The 5fδ level of NaF¹⁹⁺ at R = 2 bohr

An electron in ℝ³ has H = −½Δ − 11/r_A − 9/r_B in atomic units, with A and B fixed 2 apart. In ξ = (r_A+r_B)/2 and η = (r_B−r_A)/2, 5fδ has axial angular momentum m = 2, one node in ξ and one node in η. We enclose the 5fδ eigenvalue E.

Bounds are rounded outwards (lower ones down, upper ones up). Gaps and percentages come from the printed numbers, unless stated otherwise.

At R = 0 the level is the 5f state of charge 20, at −8. 4dδ and 5fδ never cross, so at large R they end at −121/32 (n = 4 on A) and −81/32 (n = 4 on B), 5fδ with parabolic numbers n₁ = 1, n₂ = 0.

With E = −(1/2)p², 2r_Ar_B(H−E) splits into
X = −∂(ξ²−1)∂ + 4/(ξ²−1) + p²(ξ²−1) − 40ξ on ξ > 1 and Y = −∂(1−η²)∂ + 4/(1−η²) + p²(1−η²) − 4η on |η| < 1.
Let α be X's second eigenvalue, and β Y's second. Both grow with p, and they cancel at the p of 5fδ. So any p and λ with α ≥ λ ≥ −β prove E ≥ −(1/2)p², and the reverse inequalities prove the reverse.

For a lower bound take p = 3.63 and λ = −20.5, and put ν = 40/2p = 2000/363 and x = 7.26(ξ−1). Expand in Laguerre functions, f = x e^(−x/2) Σ cₖLₖ⁽²⁾(x), whose squared norms go as the binomials C(k+2,2). X is the diagonal 14.52(k+3/2) − ν(ν−1) − 40, plus D†D with D = x d/dx + x/2 − 1637/363, minus 14.52/(x+14.52). D†D is a sum of squares that link neighbouring k. The last term is −1 plus more squares, since f²x/(x+14.52) is the minimum of (f−d)² + xd²/14.52 over a second series d with coefficients dₖ. Dropping the squares that reach k ≥ 3 can only lower X + 20.5. It leaves a diagonal tail ≥ 19.9 and this form, exact in the proof and rounded here:
−23.57c₀² − 27.14c₁² + 32.84c₂² + (3.510c₀ + 3c₁)² + 3(2.510c₁ + 4c₂)² + (c₀ − d₀)² + 3(c₁ − d₁)² + 6(c₂ − d₂)² + 0.2066(d₀ − d₁)² + 0.8264(d₁ − d₂)².
Gaussian elimination, here and below on the exact form, gives the pivots 1.21 (d₀), −11.1 (c₀), 4.00 (d₁), 11.3 (c₁), 6.62 (d₂), 3.58 (c₂). Each negative one counts an eigenvalue under λ, and with one negative pivot, α ≥ −20.5.

On series Σ (2l+1)uₗPₗ⁽²⁾(η) of associated Legendre functions, Y − 20.5 has the form Σ C(l+2,4)[(2l+1)(l²+l−24.5)uₗ² + 4(l+3)(uₗ−uₗ₊₁)² + 13.1769(l+3)(l+4)(uₗ−uₗ₊₂)²/(2l+3)]. Dropping the squares that reach l ≥ 7 leaves a tail ≥ 31.5 and this symmetric 5×5 band matrix:
l | diagonal | to l+1 | to l+2 | pivot
2 | −16.03 | −20 | −56.47 | −16.0
3 | 9.961 | −120 | −307.5 | 34.9
4 | 995.2 | −420 | −1006 | 1124
5 | 3965 | −1120 | – | 606
6 | 18051 | – | – | 11273
With one negative pivot, β ≥ 20.5 and E ≥ −(1/2)(3.63)² ≥ −6.59.

For an upper bound keep every square, but set the coefficients with k ≥ 3 or l ≥ 7 to zero, which can only raise α and β. At p = 3.58, λ = −20.8 and ν = 1000/179, X + 20.8 gives
−24.34c₀² − 30.07c₁² + 25.78c₂² + (3.587c₀ + 3c₁)² + 3(2.587c₁ + 4c₂)² + 6(1.587c₂)² + (c₀ − d₀)² + 3(c₁ − d₁)² + 6(c₂ − d₂)² + 0.2095(d₀ − d₁)² + 0.8380(d₁ − d₂)² + 2.095d₂²,
with pivots 1.21 (d₀), −11.3 (c₀), 4.01 (d₁), 9.75 (c₁), 8.71 (d₂), −5.72 (c₂), so α < −20.8. Y − 20.8 gives Σ C(l+2,4)[(2l+1)(l²+l−24.8)uₗ² + 4(l+3)(uₗ−uₗ₊₁)² + 12.8164(l+3)(l+4)(uₗ−uₗ₊₂)²/(2l+3)]:
l | diagonal | to l+1 | to l+2 | pivot
2 | −19.07 | −20 | −54.93 | −19.1
3 | −8.951 | −120 | −299.0 | 12.0
4 | 925.6 | −420 | −978.7 | 760
5 | 6325 | −1120 | – | −6232
6 | 25654 | – | – | 26543
With 2 negative pivots, β < 20.8 and E < −6.40.

Keeping N Laguerre and L Legendre terms, and tuning p, gives these bounds on E. The spreads are the distances between the two bounds on α, and on β, at the true p.
N | L | α spread | β spread | lower | upper | gap/(−E) | time
0 | 0 | – | – | −11.1 | none | – | 6 ms
3 | 3 | 0.4 | 5 | −7.35 | −6.39 | 15% | 7 ms
3 | 5 | 0.4 | 0.3 | −6.57 | −6.46 | 1.7% | 8 ms
4 | 7 | 0.001 | 0.001 | −6.48614 | −6.48575 | 0.0060% | 7 ms
5 | 9 | 2×10⁻⁶ | 2×10⁻⁶ | −6.48584828 | −6.48584772 | 8.6×10⁻⁶% | 8 ms
The first row, with no squares, solves 10p + 20/p − 400/p² = 33. With long cuts but one whole group of squares omitted, the bound is −8.42 without p²(1−η²) (30% too low), −7.72 without D†D (19% too low), −7.22 without 4(1−η) (11% too low) and −6.525 without the differences of the dₖ (0.60% too low).

Uncertified, the eigenfunctions of X and Y for 5fδ have ⟨ξ⟩ = 1.795, ⟨ξ²⟩ = 3.593, ⟨η⟩ = −0.172 and ⟨η²⟩ = 0.337. So ⟨1/r_A⟩ = (1.795 − 0.172)/(3.593 − 0.337) = 0.498, ⟨1/r_B⟩ = (1.795 + 0.172)/(3.593 − 0.337) = 0.604. Their unrounded values give ⟨−½Δ⟩ = 4.44 and, by the virial theorem, dE/dR = 1.0.

Going through the components of 5f, cuts that reach a gap of 0.01% before rounding give:
level | ξ, η nodes | p | N | L | E
5fσ | 1, 3 | 4.4 | 4 | 10 | [−9.6864, −9.6861]
5fπ | 1, 2 | 3.9 | 4 | 9 | [−7.7957, −7.7954]
5fδ | 1, 1 | 3.6 | 4 | 7 | [−6.4862, −6.4857]
5fφ | 1, 0 | 3.3 | 4 | 6 | [−5.5550, −5.5547]
This proves 5fσ < 5fπ < 5fδ < 5fφ.